Particular solutions in a notched heptagon

The vertices are A(3, 0), B(4, 1), C(5, 0), D(7, 4), E(4, 6), F(3, 6) and G(0, 1), anticlockwise. Enclose the lowest eigenvalues of the continuum −∇² with hard walls.

Bounds are rounded outwards (lower ones down, upper ones up), and the relative error ε is rounded up.

In polar coordinates about a corner, with θ = 0 on the next side and continuous across the polygon, write [ν] = J_ν(0.917r) sin νθ. If ν is a multiple of 180°/angle, this vanishes on both adjacent sides. The sum u of the terms below solves −∇²u = 0.917²u exactly, and is fitted to be small on the walls. Every fit starts from an accurate finite-element estimate of the level.

corner | angle | terms | r, θ at (4, 3) | value there
A | 116.57° | 0.88[1.544] + 0.29[3.088] | 3.162, 26.6° | 0.3654
B | 270° | 1.15[2/3] − 0.4[4/3] − 1.22[2] + 0.8[8/3] + 1.09[10/3] + 1.61[4] | 2.000, 135.0° | 1.1402
C | 71.57° | −1.71[2.515] | 3.162, 45.0° | −0.6214
D | 97.13° | 1.1[1.853] + 1.38[3.707] | 3.162, 52.1° | 0.4923
E | 146.31° | −0.92[1.230] − 0.98[2.461] − 2.03[3.691] | 3.000, 90.0° | −0.0349
F | 120.96° | −1.21[1.488] − 3.94[2.976] | 3.162, 49.4° | −1.2066
G | 77.47° | 2.18[2.323] | 4.472, 45.0° | 0.8636

side | u at its midpoint, corner by corner | proved bound on its size along the side
AB | 0.1779 − 0.4117 + 0.9543 − 1.1220 + 0.4091 = 0.0076 | 0.011
BC | −0.2210 − 0.1387 + 0.5200 − 0.5741 + 0.4111 = −0.0027 | 0.0065
CD | −0.1683 − 0.1893 − 0.2720 + 0.6584 − 0.0222 = 0.0066 | 0.017
DE | 0.008 + 0.384 − 0.469 + 0.428 − 0.347 = 0.004 | 0.026
EF | −0.150 + 0.097 − 0.059 + 0.156 − 0.006 = 0.038 | 0.040
FG | 0.262 + 0.209 + 0.289 − 0.775 = −0.015 | 0.031
GA | −0.2632 + 0.7472 − 0.6527 + 0.9651 − 0.7921 = 0.0043 | 0.011

On the disc of radius 2 about (4, 3), the angular mean of u is 0.999 J₀(0.917r), whose square integrates to 0.999²π×2²(J₀² + J₁²), with J₀ = 0.320 and J₁ = 0.582 at the rim. So ‖u‖ ≥ 2.35. Then ε = (wall maximum)√area/‖u‖ ≤ 0.040√25/2.35 ≤ 0.086, and Moler–Payne puts a level between 0.917²/(1 ± ε), in [0.774, 0.921]. It is λ₁, since finite elements prove λ₂ ≥ 1.76. Longer sums, with the wavenumber refitted, give:

terms | relative error ε | lower | upper | time
24 | 0.0071 | 0.836 | 0.849 | 0.4 s
32 | 0.00058 | 0.84219 | 0.84318 | 0.5 s
40 | 0.00030 | 0.84242 | 0.84294 | 0.6 s
48 | 2.8×10⁻⁵ | 0.842658 | 0.842707 | 0.8 s

With one corner left out and all 40 terms placed at the others, ε is 0.37 without B (ν = 2/3), 0.011 without E (ν = 1.230), 0.0083 without F (ν = 1.488), 0.0064 without A (ν = 1.544), 0.0015 without D (ν = 1.853), 0.00056 without G (ν = 2.323) and 0.00039 without C (ν = 2.515).

Higher levels are enclosed in the same way, and numbered by finite-element bounds on their neighbours.

level | the one before ≤ | the next ≥ | ε, 48 terms | enclosure
2 | 0.843 | 2.29 | 6.4×10⁻⁵ | 1.78674 to 1.78698
3 | 1.79 | 3.02 | 0.00018 | 2.33146 to 2.33231
4 | 2.34 | 3.74 | 0.00011 | 3.07923 to 3.07992